Raising a lower bound with dressed operators: 5 electrons in 4 orbitals of O=CHO···H···SiH₃ with H1 1.01 Å from O2 and 2.16 Å from Si

The reacting complex O=CHO···H···SiH₃, with H1 1.01 Å from O2 and 2.16 Å from Si, in a straight line. We keep 5 electrons in 4 localized ROHF/6-31G* orbitals of the doublet, and freeze the other 36. Filled in the mean field: 1 = p(O2), 2 = σ(H1–O2). Half filled: 3 = sp(Si). Empty: 4 = σ*(H1–O2).

Let a_p and b_p remove an up and a down electron from orbital p, and E_pq = a_p†a_q + b_p†b_q. Then H = Σ h_pq E_pq + ½ Σ (pq|rs) (E_pq E_rs − δ_qr E_ps) is defined by these rounded integrals, with h_pq = h_qp and (pq|rs) = (qp|rs) = (rs|pq). Any others are set to zero. That can drop small repulsion integrals, apart from their mean field, which we add to h. With that and the rounding, this H is only a model of the active space. Energies are in millihartree.
h11 = −2693, h22 = −3252, h33 = −1401, h44 = −1890, h23 = 200, h24 = 280, h34 = −371
(11|11) = 712, (11|22) = 616, (11|33) = 230, (11|44) = 499, (22|22) = 822, (22|33) = 296, (22|44) = 675, (33|33) = 421, (33|44) = 332, (44|44) = 641
(12|12) = 50, (13|13) = 2, (14|14) = 19, (23|23) = 27, (24|24) = 168, (34|34) = 45
(11|23) = −78, (11|24) = −140, (11|34) = 96, (22|23) = −80, (22|24) = −67, (22|34) = 118, (33|23) = 26, (33|24) = 32, (33|34) = −27, (44|23) = −35, (44|24) = 17, (44|34) = 92
(12|13) = −9, (12|14) = −25, (13|14) = 6, (23|24) = 51, (23|34) = −19, (24|34) = −16

E₀ is the lowest energy of this finite-basis H for 5 electrons with total spin 1/2. ⟨H⟩ is linear in the moments γ_pq = ⟨E_pq⟩ and Γ(pq|rs) = ⟨E_pq E_rs⟩ − δ_qr γ_ps, the spin-free one- and two-electron reduced density matrices (RDMs). As H is real, we can take the state to be real, with γ_pq = γ_qp and Γ(pq|rs) = Γ(rs|pq) = Γ(qp|sr). Minimizing ⟨H⟩ over all values of the moments that meet a chosen set of necessary conditions is a semidefinite program, and gives a lower bound (the variational 2-RDM method, or bootstrap).

Our operators are the excitations E_pq, the triplet excitations M_pq = √6 b_p†a_q, the singlet pairs S_pq = b_q a_p + b_p a_q, the triplet pairs T_pq = √6 a_q a_p, the hole pairs S† and T†, and c_p = √2 a_p and c†. The square roots only clear fractions. Averaging a state over all directions of its spin leaves γ and Γ unchanged, so we always do so, for trial states too. Then γ and Γ determine the averages of our operators' products. Normal ordering gives
⟨E_pq†E_rs⟩ = δ_pr γ_qs + Γ(qp|rs)
⟨M_pq†M_rs⟩ = 3δ_pr γ_qs − Γ(qp|rs) − 2Γ(qs|rp)
⟨S_pq†S_rs⟩ = Γ(pr|qs) + Γ(ps|qr)
⟨T_pq†T_rs⟩ = Γ(pr|qs) − Γ(ps|qr)
For holes, add 2δ_pq w_rs + 2δ_rs w_pq − δ_ps w_rq − δ_rq w_ps to each Γ(pq|rs), where w = δ − γ.

The N-representability conditions that we impose are:
- Sum rules, two for the number of electrons and one for the total spin: Σ γ_pp = 5, Σ_r Γ(pq|rr) = 4γ_pq and Σ Γ(pq|qp) = −4.
- Box bounds: 0 ≤ γ_pp ≤ 2, 0 ≤ Γ(pp|qq) ≤ 4, and any other γ is within ±1 and Γ within ±2.
- ⟨A†A⟩ ≥ 0 for each single operator A above.
- The square O†O has ⟨O†O⟩ ≥ 0 for every real combination O of the operators in a chosen basis, so that their moment matrix ⟨A†B⟩ is positive semidefinite. It has a block for each type of operator, and the constant 1 counts as type E. Complete blocks give the P (S, T), Q (S†, T†) and G (E, M) conditions.

This H is small enough to diagonalize, so we do that first. To make a trial state, we take the main kets of the exact lowest state, and optimize and round their amplitudes. This trial state, which we don't normalize, gives an upper bound. In its kets, pq creates the singlet pair a_p†b_q† + a_q†b_p†, pp creates a_p†b_p†, and a lone p creates a_p†.
ψ = 200|11 22 3⟩ − 16|11 44 3⟩ + 6|11 33 4⟩ − 4|11 34 2⟩ − 2|11 33 2⟩ − 2|11 44 2⟩ − 2|22 44 3⟩ + |22 33 4⟩
Its energy is U ≈ −8385.633, and its correlation energy, counted from its first ket, is 15.6. The orbitals hold 2.00, 1.98, 1.00 and 0.01 electrons, each rounded separately. By the gap we mean U minus the lower bound, and by a gain or loss a rise or fall of the lower bound. We also solve with complete blocks beforehand, and use that bound and E₀ to judge our progress and decide when to stop.

We start with the operators that act only within orbitals {1, 3} or {2, 4}:
Complete blocks: c, c†
Block E: 1, E11, E13, E22, E24, E31, E33, E42, E44
Block M: M11, M13, M22, M24, M31, M33, M42, M44
Block S: all but S12, S14, S23 and S34
Block S†: all but S12†, S14†, S23† and S34†
Block T: T13, T24
Block T†: T13†, T24†
The bound is then −10233.

The solver's cost grows with the size of the moment matrix, so here we add dressed operators: fixed combinations of up to 4 terms, each of which takes only one row. To find candidates, we take the matrix that each block would have if it were complete, as 1 − θ times its value at the minimizer plus θ times its value in ψ. We search it for small submatrices with a negative eigenvalue, and round the lowest eigenvectors of the most promising. There are three ways to use each: imposing only its own square, adding it to the basis as one operator, so that it can mix with the others in its block, and adding each of its terms separately. Each way includes the one before. At each step we try each candidate as one operator, and keep the one that gains most. Afterwards we compare the three ways for the winner and a random sample of the others. Choices are made before rounding, and ties or very near ties are broken arbitrarily. Gains, losses and computed bounds follow from the rounded gaps, so a very small gain or loss shows as zero. Moments, matrix entries, weights and other diagnostics are each rounded from unrounded values, so they can disagree in the last digits, or show as zero when small. Numbers are computed in floating point unless they are called proved. Proved bounds are rounded outwards, and the windows between them come from the printed numbers, as do percentages. By the minimizer we mean the optimal moments, taken near their analytic centre if they aren't unique.

The dual solution is a certificate: it writes ⟨H⟩ as the bound plus nonnegative terms, such as weighted squares. A term's slack is its value in ψ, so the slacks add up to the gap and show where the bound, or ψ, falls short. In a tight certificate, an operator's square can therefore have a large weight only if the operator nearly annihilates ψ. A certificate's split into squares isn't unique, so squares that we quote in different places can come from different splits.

Step 1. The gap is 1847. We try 14 candidates, and show 5.
Terms with most slack, taking at most one from each block: 240(2 − Γ(33|34)) has 478; 152(2 + Γ(23|33)) has 306; 102(2 + Γ(23|42)) has 204.
The off-diagonal moments that lower the minimizer's energy most, relative to ψ, are Γ(22|34) = −2 (0.00 in ψ; coefficient 236 in ⟨H⟩, counting every term with this moment), Γ(11|34) = −2 (0.01 in ψ; coefficient 192 in ⟨H⟩), Γ(22|23) = 2 (0.01 in ψ; coefficient −160 in ⟨H⟩) and Γ(11|23) = 2 (0.02 in ψ; coefficient −156 in ⟨H⟩).
The minimizer has Γ(13|41) = −2 (0.00 in ψ; coefficient 12 in ⟨H⟩), γ33 = 1.00, γ34 = 0, γ44 = 0.01, Γ(13|31) = −1.00 and Γ(14|41) = −0.01. For O = E13 + E14,
⟨O†O⟩ = [γ33 + Γ(13|31)] + [γ44 + Γ(14|41)] + 2[γ34 + Γ(13|41)] = 0.00 + 0.00 − 4.00 = −4.00, against less than 0.01 in ψ.
θ | O | ⟨O†O⟩ | in ψ | gain from its square | as one operator | as separate terms
0 | E23 + E24 − E34 + E44 | −16 | 0.1 | 159 | 1132 | 1705
0 | E13 + E14 | −4.0 | <0.01 | 24 | 48 | 48
0 | M13 − M14 | −12 | <0.1 | 24 | 48 | 48
0 | S33 − 0.9 S34 + 0.8 S23 − 0.6 S22 | −20 | 2.0 | 811 | 1009 | 1374
0 | S33 − 0.7 S34 + 0.6 S23 | −10 | 0.3 | 811 | 1025 | 1374
We keep E23 + E24 − E34 + E44. Since E34 takes an electron from the nearly empty σ*(H1–O2), it nearly annihilates ψ, and its square averages to only 0.0082 there.

Step 2. The gap is 715. We try 17 candidates, and show 4.
Off the diagonal, the energy is lowered most by Γ(22|34) = −2 (0.00 in ψ; coefficient 236 in ⟨H⟩), Γ(34|44) = −2.00 (0.00 in ψ; coefficient 184 in ⟨H⟩) and Γ(11|23) = 2.00 (0.02 in ψ; coefficient −156 in ⟨H⟩).
The minimizer has Γ(24|43) = −2 (0.00 in ψ; coefficient −32 in ⟨H⟩), Γ(23|44) = −2 (0.00 in ψ; coefficient −70 in ⟨H⟩), γ33 = 1.00, γ44 = 0.02, Γ(22|33) = 1.99, Γ(23|32) = −0.98 and Γ(44|44) = 0.01. For O = M23 − M44,
⟨O†O⟩ = [3γ33 − 2Γ(22|33) − Γ(23|32)] + [3γ44 − 3Γ(44|44)] + 2[Γ(23|44) + 2Γ(24|43)] = 0.00 + 0.03 − 12.00 = −11.97, against less than 0.1 in ψ.
θ | O | ⟨O†O⟩ | in ψ | gain from its square | as one operator | as separate terms
0 | M23 − M44 | −12 | <0.1 | 210 | 599 | 599
0.7 | S33 − S34 | −8.0 | <0.01 | 146 | 524 | 524
0.7 | S34 + 0.9 S24 − 0.9 S33 + 0.7 S23 | −24 | 0.5 | 244 | 521 | 620
0.7 | S23† + 0.9 S22† + 0.9 S24† + 0.7 S34† | −24 | 0.5 | 211 | 506 | 640
We keep M23 − M44. Since M23 puts an electron into the nearly full σ(H1–O2), it nearly annihilates ψ, and its square averages to only 0.026 there.

Step 3. The gap is 115.5. We try 18 candidates, and show 5.
Slack in each block or other part of the certificate, leaving out any that rounds to zero: box bounds 84, E 4, M 15, c† 13.
Terms with most slack: 18(2 − Γ(12|13)) has 36; 12(2 + Γ(13|41)) has 24; 12(2 + Γ(13|14)) has 24.
The minimizer has Γ(12|13) = 2 (0.00 in ψ; coefficient −18 in ⟨H⟩) and Γ(13|14) = −2 (0.00 in ψ; coefficient 12 in ⟨H⟩). For A = S11†, B = S23† and C = S34†,
⟨A†A⟩ = 4 − 4γ11 + 2Γ(11|11) = 0.00
⟨A†B⟩ = 2Γ(12|13) = 4, ⟨B†B⟩ = 2 − γ22 − γ33 + Γ(22|33) + Γ(23|32) = 0
⟨A†C⟩ = 2Γ(13|14) = −4, ⟨B†C⟩ = −γ24 + Γ(23|34) + Γ(24|33) = 0.18, ⟨C†C⟩ = 2 − γ33 − γ44 + Γ(33|44) + Γ(34|43) = 0.93
So O = A − 0.7B + 0.6C has ⟨O†O⟩ = −10, against 0.3 in ψ.
θ | O | ⟨O†O⟩ | in ψ | gain from its square | as one operator | as separate terms
0.7 | E13 + 0.7 E14 − 0.6 E21 | −5.4 | 0.01 | 46.3 | 64.0 | 84.7
0 | E13 − E21 | −3.9 | 0.02 | 34.7 | 35.7 | 35.7
0 | E13 + 0.7 E14 − 0.7 E21 | −5.8 | 0.01 | 50.1 | 66.7 | 84.7
0 | S11† − 0.7 S23† + 0.6 S34† | −10 | 0.3 | 51.9 | 64.0 | 86.6
0 | T24 + 0.9 T34 + 0.3 T23 | −2.8 | 0.30 | 5.2 | 7.0 | 7.3
We keep E13 + 0.7 E14 − 0.7 E21.

Step 4. The gap is 48.8. We try 14 candidates, and show 5.
Terms with most slack: the square of M23 + 0.97 M24 − 0.73 M44 − 0.66 M22 + … with weight 44 has 12; 6.0(2 − Γ(13|41)) has 12.
The minimizer has Γ(34|44) = −1.97 (0.00 in ψ; coefficient 184 in ⟨H⟩), Γ(33|44) = 0.05, Γ(34|43) = 0.05 and Γ(44|44) = 0.01. For O = S34 + S44,
⟨O†O⟩ = [Γ(33|44) + Γ(34|43)] + 2Γ(44|44) + 4Γ(34|44) = 0.10 + 0.02 − 7.88 = −7.76, against 0.05 in ψ.
θ | O | ⟨O†O⟩ | in ψ | gain from its square | as one operator | as separate terms
0 | M34 − M44 | −12 | <0.1 | 14.2 | 31.5 | 31.5
0 | S34 + S44 | −7.8 | 0.05 | 13.8 | 23.7 | 23.7
0 | S34 + 0.9 S44 − 0.3 S33 | −7.9 | 0.04 | 16.3 | 23.7 | 23.7
0 | S11† − S23† | −7.6 | 0.01 | 11.3 | 30.8 | 30.8
0 | S11† − 0.9 S23† + 0.4 S34† | −8.1 | 0.14 | 13.5 | 31.6 | 44.3
We keep S11† − 0.9 S23† + 0.4 S34†.

If a square averages to −v at the minimizer, forcing it up to zero should raise the bound by about kv²/2, where k is its stiffness. A new operator often gains more than that, since it allows other squares too. One extra solve gives the stiffness of every square: 1/k = gᵀ(∇²Φ)⁻¹g, where g is the gradient of that average with respect to the independent moments, and Φ = −μ Σ log det is the interior-point solver's barrier, summed over the blocks and scalar inequalities, at the central path's point with μ = gap/200. These estimates can be a poor guide, so we leave them out at steps where box bounds account for much of the gap, and out of a step's table if that has an estimate far above the gap.

Step 5. The gap is 17.20. We try 19 candidates, and show 4.
The minimizer has Γ(33|34) = 0.27 (0.00 in ψ; coefficient −54 in ⟨H⟩), Γ(33|33) = 0.04, Γ(33|44) = 0.04 and Γ(34|43) = −0.04. For O = S34 − 0.9 S33,
⟨O†O⟩ = [Γ(33|44) + Γ(34|43)] + 1.62Γ(33|33) − 3.6Γ(33|34) = 0.00 + 0.06 − 0.97 = −0.91, against 0.002 in ψ.
θ | O | ⟨O†O⟩ | in ψ | k | kv²/2 | gain from its square | as one operator | as separate terms
0 | E34 + 0.9 E44 | −0.37 | 0.036 | 42 | 2.9 | 6.62 | 13.29 | 13.29
0 | M34 − M44 | −1.3 | 0.04 | 3.6 | 3.0 | 7.74 | 12.04 | 12.04
0 | S34 − 0.7 S33 + 0.6 S44 | −1.2 | 0.02 | 10 | 7.2 | 12.37 | 13.65 | 13.65
0 | S34 − 0.9 S33 | −0.91 | 0.002 | 20 | 8.3 | 11.13 | 13.65 | 13.65
We keep S34 − 0.7 S33 + 0.6 S44.

Step 6. The gap is 3.55. We try 15 candidates, and show 6.
Terms with most slack: the square of M24 + 0.12 M11 − 0.07 M42 − 0.07 M23 + … with weight 135 has 0.9; the square of S24 + 0.68 S34 − 0.17 S33 + 0.11 S44 + … with weight 75 has 0.7; the square of E33 + 0.49 E24 + 0.46 E23 − 1.1 + … with weight 203 has 0.5.
The minimizer has Γ(12|13) = −0.05 (0.00 in ψ; coefficient −18 in ⟨H⟩). For A = S11†, B = S23† and C = S34†,
⟨A†A⟩ = 4 − 4γ11 + 2Γ(11|11) = 0.00
⟨A†B⟩ = 2Γ(12|13) = −0.10, ⟨B†B⟩ = 2 − γ22 − γ33 + Γ(22|33) + Γ(23|32) = 0
⟨A†C⟩ = 2Γ(13|14) = −0.21, ⟨B†C⟩ = −γ24 + Γ(23|34) + Γ(24|33) = 0.07, ⟨C†C⟩ = 2 − γ33 − γ44 + Γ(33|44) + Γ(34|43) = 1.00
So O = A + 0.8B + 0.1C has ⟨O†O⟩ = −0.18, against 0.016 in ψ.
θ | O | ⟨O†O⟩ | in ψ | k | kv²/2 | gain from its square | as one operator | as separate terms
0.7 | M13 − 0.6 M21 | −0.16 | 0.016 | 80 | 1.0 | 0.61 | 0.63 | 0.63
0 | S44 − 0.2 S23 + 0.1 S22 | −0.052 | 0.034 | 95 | 0.13 | 0.14 | 0.62 | 0.62
0.7 | S44 + 0.3 S34 + 0.1 S22 − 0.1 S23 | −0.034 | 0.0064 | 380 | 0.22 | 0.23 | 0.62 | 0.62
0.7 | S44 − 0.1 S23 + 0.08 S22 | −0.034 | 0.0068 | 360 | 0.21 | 0.21 | 0.62 | 0.62
0 | S11† + 0.8 S23† + 0.1 S34† | −0.18 | 0.016 | 67 | 1.1 | 0.61 | 1.46 | 1.46
0 | S11† + S23† | −0.20 | 0.007 | 65 | 1.3 | 0.72 | 1.46 | 1.46
We keep S11† + 0.8 S23† + 0.1 S34†.

Step 7. The gap is 2.094. We try 18 candidates, and show 4.
Slack by part: single operators 0.04, E 0.23, M 0.91, S 0.20, S† 0.68, T† 0.03.
Terms with most slack: the square of S22† − 0.55 S23† + 0.11 S34† − 0.1 S33† + … with weight 182 has 0.6; the square of M24 − 0.26 M44 + 0.18 M11 − 0.08 M42 + … with weight 106 has 0.5; the square of E33 + 0.81 E24 + 0.44 E22 − 1.9 + … with weight 198 has 0.19.
The minimizer has Γ(13|41) = −0.009 (−0.003 in ψ; coefficient 12 in ⟨H⟩) and γ23 = 0.008 (0.011 in ψ; coefficient 400 in ⟨H⟩). For A = S13†, B = S12† and C = S14†,
⟨A†A⟩ = 2 − γ11 − γ33 + Γ(11|33) + Γ(13|31) = 0
⟨A†B⟩ = −γ23 + Γ(11|23) + Γ(12|31) = 0.0032, ⟨B†B⟩ = 2 − γ11 − γ22 + Γ(11|22) + Γ(12|21) = 0
⟨A†C⟩ = −γ34 + Γ(11|34) + Γ(13|41) = −0.0030, ⟨B†C⟩ = −γ24 + Γ(11|24) + Γ(12|41) = 0.001, ⟨C†C⟩ = 2 − γ11 − γ44 + Γ(11|44) + Γ(14|41) = 0.001
So O = A − 0.8B + 0.7C has ⟨O†O⟩ = −0.010, against less than 0.0001 in ψ.
θ | O | ⟨O†O⟩ | in ψ | k | kv²/2 | gain from its square | as one operator | as separate terms
0 | M24 − 0.08 M42 − 0.04 M32 + 0.04 M33 | −0.0040 | 0.0018 | 69000 | 0.55 | 0.369 | 0.534 | 0.534
0 | S34 − 0.6 S33 − 0.07 S23 | −0.0028 | 0.0045 | 15000 | 0.059 | 0.082 | 0.234 | 0.234
0 | S13† − 0.8 S12† + 0.7 S14† | −0.010 | <0.0001 | 1500 | 0.075 | 0.068 | 0.142 | 0.250
0 | T13† − 0.8 T14† | −0.012 | 0.0006 | 2200 | 0.16 | 0.081 | 0.093 | 0.093
We keep M24 − 0.08 M42 − 0.04 M32 + 0.04 M33. To see why M24 and M42 go together, note that M24|11 44 3⟩ = −M42|11 22 3⟩. These kets have amplitudes −16 and 200 in ψ, so they cancel in M24 − 0.08 M42. Its square averages to 0.0042 in ψ, against 0.042 for M24 alone.

Step 8. The gap is 1.560. We try 12 candidates, and show 6.
Slack by part: single operators 0.04, E 0.22, M 0.66, S 0.16, S† 0.45, T† 0.03.
Terms with most slack: the square of M22 + 0.93 M24 − 0.79 M44 − 0.44 M23 + … with weight 60 has 0.35; the square of S22† − 0.53 S23† + 0.15 S11† − 0.13 S33† + … with weight 156 has 0.33.
The minimizer has Γ(13|41) = −0.007 (−0.003 in ψ; coefficient 12 in ⟨H⟩) and Γ(11|34) = 0.0039 (0.0063 in ψ; coefficient 192 in ⟨H⟩). For A = S13† and B = S14†,
⟨A†A⟩ = 2 − γ11 − γ33 + Γ(11|33) + Γ(13|31) = 0
⟨A†B⟩ = −γ34 + Γ(11|34) + Γ(13|41) = −0.0036, ⟨B†B⟩ = 2 − γ11 − γ44 + Γ(11|44) + Γ(14|41) = 0.0011
So O = A + 0.9B has ⟨O†O⟩ = −0.0056, against 0.00003 in ψ.
θ | O | ⟨O†O⟩ | in ψ | k | kv²/2 | gain from its square | as one operator | as separate terms
0 | E14 + 0.9 E13 | −0.010 | 0.0004 | 4500 | 0.23 | 0.065 | 0.068 | 0.068
0 | M11 − 0.6 M34 + 0.4 M24 − 0.04 M42 | −0.0047 | 0.0081 | 1700 | 0.019 | 0.020 | 0.299 | 0.299
0.7 | M14 + 0.4 M12 − 0.01 M41 | −0.0019 | 0.00020 | 30000 | 0.054 | 0.082 | 0.093 | 0.132
0.7 | S33 − S34 + 0.03 S23 − 0.016 S22 | −0.0020 | 0.00050 | 15000 | 0.030 | 0.029 | 0.147 | 0.147
0 | S13† + 0.9 S14† | −0.0056 | 0.00003 | 1800 | 0.028 | 0.028 | 0.032 | 0.032
0 | T12† − 0.5 T14† | −0.0020 | 0.00002 | 45000 | 0.090 | 0.087 | 0.095 | 0.284
We keep M11 − 0.6 M34 + 0.4 M24 − 0.04 M42.

Step 9. The gap is 1.261. We try 16 candidates, and show 5.
The minimizer has Γ(12|31) = −0.004 (−0.011 in ψ; coefficient −18 in ⟨H⟩) and γ23 = 0.004 (0.011 in ψ; coefficient 400 in ⟨H⟩). For A = S12† and B = S13†,
⟨A†A⟩ = 2 − γ11 − γ22 + Γ(11|22) + Γ(12|21) = 0
⟨A†B⟩ = −γ23 + Γ(11|23) + Γ(12|31) = 0.0013, ⟨B†B⟩ = 2 − γ11 − γ33 + Γ(11|33) + Γ(13|31) = 0
So O = A − B has ⟨O†O⟩ = −0.0026, against 0.00010 in ψ.
θ | O | ⟨O†O⟩ | in ψ | k | kv²/2 | gain from its square | as one operator | as separate terms
0 | E14 + 0.5 E13 + 0.02 E41 | −0.0020 | 0.00021 | 2100 | 0.004 | 0.006 | 0.041 | 0.041
0 | E14 + 0.02 E41 | −0.00088 | 0.00022 | 140000 | 0.054 | 0.035 | 0.041 | 0.041
0 | S34 + 0.9 S44 + 0.1 S22 − 0.1 S23 | −0.0075 | 0.0090 | 2300 | 0.065 | 0.062 | 0.275 | 0.275
0.7 | S33 − S34 + 0.03 S23 − 0.015 S22 | −0.0024 | 0.00050 | 27000 | 0.078 | 0.081 | 0.275 | 0.275
0 | S12† − S13† | −0.0026 | 0.00010 | 2500 | 0.008 | 0.015 | 0.015 | 0.015
We keep S34 + 0.9 S44 + 0.1 S22 − 0.1 S23. Note that S44|11 44 3⟩ = S22|11 22 3⟩. These kets have amplitudes −16 and 200 in ψ, so they cancel in S44 + 0.08 S22. Its square averages to 0.00080 in ψ, against 0.026 for S44 alone.

Step 10. The gap is 0.986. We try 12 candidates, and show 5.
Terms with most slack: the square of M24 − 0.48 M22 − 0.38 M44 − 0.17 M34 + … with weight 175 has 0.25; the square of E33 + 0.93 E24 + 0.15 E44 − 1.3 + … with weight 173 has 0.17.
The minimizer has Γ(14|41) = −0.0155 (−0.0146 in ψ; coefficient 19 in ⟨H⟩), Γ(14|14) = −0.040 (−0.020 in ψ; coefficient 19 in ⟨H⟩), γ11 = 2.00 and γ44 = 0.0155. For O = E14 + 0.02 E41,
⟨O†O⟩ = [γ44 + Γ(14|41)] + 0.0004[γ11 + Γ(14|41)] + 0.04Γ(14|14) = 0.00000 + 0.00079 − 0.00160 = −0.00081, against 0.00022 in ψ.
θ | O | ⟨O†O⟩ | in ψ | k | kv²/2 | gain from its square | as one operator | as separate terms
0 | E14 + 0.02 E41 | −0.00081 | 0.00022 | 210000 | 0.069 | 0.046 | 0.048 | 0.049
0 | E14 − 0.4 E13 + 0.02 E41 | −0.0013 | 0.00029 | 6100 | 0.005 | 0.005 | 0.048 | 0.049
0.7 | E14 − 0.3 E13 + 0.01 E41 | −0.0011 | 0.00004 | 11000 | 0.007 | 0.005 | 0.040 | 0.049
0 | M14 + 0.8 M13 + 0.6 M12 − 0.02 M41 | −0.012 | 0.0010 | 520 | 0.037 | 0.030 | 0.088 | 0.107
0 | T24† + 0.5 T23† | −0.0025 | 0.0010 | 7700 | 0.024 | 0.031 | 0.041 | 0.041
We keep M14 + 0.8 M13 + 0.6 M12 − 0.02 M41. Note that M14|22 44 3⟩ = −M41|11 22 3⟩. These kets have amplitudes −2 and 200 in ψ, so they cancel in M14 − 0.01 M41. Its square averages to 0.000075 in ψ, against 0.00067 for M14 alone.

Step 11. The gap is 0.898. We try 15 candidates, and show 5.
The minimizer has γ24 = 0.013 (0.018 in ψ; coefficient 560 in ⟨H⟩). For A = T12† and B = T14†,
⟨A†A⟩ = 6 − 3γ11 − 3γ22 + Γ(11|22) − Γ(12|21) = 0.0005
⟨A†B⟩ = −3γ24 + Γ(11|24) − Γ(12|41) = 0.0031, ⟨B†B⟩ = 6 − 3γ11 − 3γ44 + Γ(11|44) − Γ(14|41) = 0.0052
So O = A − 0.5B has ⟨O†O⟩ = −0.0013, against 0.00002 in ψ.
θ | O | ⟨O†O⟩ | in ψ | k | kv²/2 | gain from its square | as one operator | as separate terms
0.7 | E14 + 0.6 E13 + 0.3 E12 + 0.01 E41 | −0.0038 | 0.00010 | 4600 | 0.033 | 0.032 | 0.144 | 0.164
0.7 | E14 + 0.6 E13 + 0.01 E41 | −0.0030 | 0.00008 | 7200 | 0.032 | 0.028 | 0.086 | 0.095
0 | E14 + 0.6 E12 | −0.0011 | 0.00031 | 130000 | 0.079 | 0.087 | 0.127 | 0.127
0 | S13† + 0.8 S14† | −0.0029 | 0.00004 | 8700 | 0.037 | 0.028 | 0.033 | 0.033
0 | T12† − 0.5 T14† | −0.0013 | 0.00002 | 53000 | 0.045 | 0.038 | 0.052 | 0.054
We keep E14 + 0.6 E13 + 0.3 E12 + 0.01 E41. Note that E14|22 44 3⟩ = E41|11 22 3⟩. These kets have amplitudes −2 and 200 in ψ, so they cancel in E14 + 0.01 E41. Its square averages to 0.000025 in ψ, against 0.00022 for E14 alone.

With 11 dressed operators, the bound is −8386.387 and the gap is 0.754. We stop here to keep the program small. The operators' squares alone would leave a gap of 1236, and their separate terms (16 new operators) would leave 0.648.
For comparison, a greedy search with up to 11 plain operators picks these, with the gap after each: E23 → 881; E34 → 142.1; E12 → 71.0; E14 → 22.95; M32 → 7.02; M34 → 3.98; S23† → 2.825; E43 → 1.951; S34† → 1.379; M23 → 0.987; E32 → 0.622.

Completing every block, which gives all of P, Q and G, would leave a gap of 0.364. Adding the T1 and T2 conditions as well, ⟨O†O + OO†⟩ ≥ 0 for every cubic O, would leave 0.048.

The sum-of-squares certificate for the conditions that we chose, rounded to rational numbers and verified in exact arithmetic, proves E₀ ≥ −8386.387. These are some of its main squares:
weight | operator | slack
209 | M24 − 0.4 M22 − 0.35 M44 − 0.15 M34 + … | 0.26
199 | S24 − 0.26 S44 − 0.12 S34 − 0.09 S33 + … | 0.06
195 | S24† − 0.48 S22† + 0.41 S23† − 0.06 S11† + … | 0.03
112 | E33 + 0.88 E24 + 0.28 E23 − 0.75 + … | 0.13
80 | S22† + 0.13 S23† + 0.1 S11† + 0.09 S33† + … | 0.01
49 | S34 − 0.95 S33 − 0.25 S44 − 0.03 S23 + … | 0.04

With the trial state, we have proved −8386.387 ≤ E₀ ≤ −8385.632, a window of 0.755, or 4.8% of ψ's correlation energy. Our earlier diagonalization gave E₀ ≈ −8385.680, so the lower bound is off by 0.707 and the upper by 0.048.